Ground state of 10 particles with the Coulomb repulsion 1/r on an open cylinder

10 identical classical particles lie on the cylinder ρ = 1, 0 ≤ z ≤ 2 (ρ is the distance from the z axis). Each of the 45 pairs adds v = 1/r, with r the straight-line distance. Enclose the lowest energy E₀ over all configurations.

Bounds, including the cost of any other n, are rounded outwards (lower ones down, upper ones up). Gaps come from the printed bounds.

The tangent in r² at r = 2.11 gives v ≥ 0.7109 − 0.053226r² (rounded outwards). All points lie in a ball of squared radius 2, so Σ_pairs r² ≤ 200, and E₀ ≥ 21.34. A regular 10-gon at ρ = 1 has the distances 0.618, 1.176, 1.618, 1.902, 2. Unrounded, they give v = 1.62, 0.851, 0.618, 0.526, 0.500, so E₀ ≤ 38.7.

The best of 600 numerical descents (point group D5d), with its particles grouped by place on the meridian, and with distances and energies from the unrounded positions:
particles | ρ | z | azimuths φ (°) | nearest r | Σv within
5 | 1 | 0 | 0 72 144 216 288 | 1.176 | 6.88191
5 | 1 | 2 | 36 108 180 252 324 | 1.176 | 6.88191
Pairs between rows add 10.43207. The total, verified and rounded up, gives E₀ ≤ 24.19589.

Let K(x, x′) = Σ_m K_m(s, s′) cos m(φ − φ′), s being the place on the meridian. If each K_m is a positive semidefinite form in a few functions of s, then Σ_ij K, with i = j included, is a sum of squares. Subtracting it and sharing the one-body terms among the pairs gives E₀ ≥ 45 min [v − 2K(x, x′) + W(x) + W(x′)] with W = −K(x, x)/9. With functions adapted to the trial configuration above, a semidefinite program picks K at sampled positions, and the minimum is then bounded rigorously on small cells that cover all positions. Its dual, the relaxed optimum, is a pair distribution that no configuration need have. The table gives its (uncertified) particle count and mean z in zones cut midway between the rows above. Gaps are relative to 10a|v′(a)| = 8.47, with a = 1.18 the median nearest distance.
functions for m = 0, 1, … | relaxed optimum | lower bound | gap | seconds
3 2 | 5 at ≈0, 5 at 2 | 22.84 | 16% | 5.6
4 3 2 | 5 at ≈0, 5 at 2 | 23.928 | 3.2% | 5.1
5 4 3 2 2 | 5 at ≈0, 5 at 2 | 24.19564 | 0.0030% | 4.9

A harmonic costs nothing on a thin ring where its own sum vanishes. On the trial's first row of 5, the unrounded angles give Σ_ij cos m(φ − φ′) = 0 for m = 1 to 4. Most of the best kernel's gap of 0.00025 is lost in passing from sampled positions to whole cells.

The number n of particles with z < 1 is 5 in the trial and 5 in the best kernel's relaxed optimum. Once n is fixed, pairs with two, one or no particles there can have separate minima. For n = 5 a new kernel gives 10 × 0.54150462 + 25 × 0.53462838 + 10 × 0.5414947 ≥ 24.19570. One more kernel is made for n = 0 to 4 together and one for n = 6 to 10 together (16 s in all), and each n takes the best bound from any kernel, the earlier ones included:
n | E, at least
0 to 2 | 25.40038
3 | 25.08146
4 | 24.60312
5 | 24.19570
6 | 24.59307
7 | 25.07662
8 to 10 | 25.40062
Every ground state thus has n = 5, and any other n costs at least 0.39 more. In all, 24.19570 ≤ E₀ ≤ 24.19589, a gap of 0.0022% against the tangent's 34%.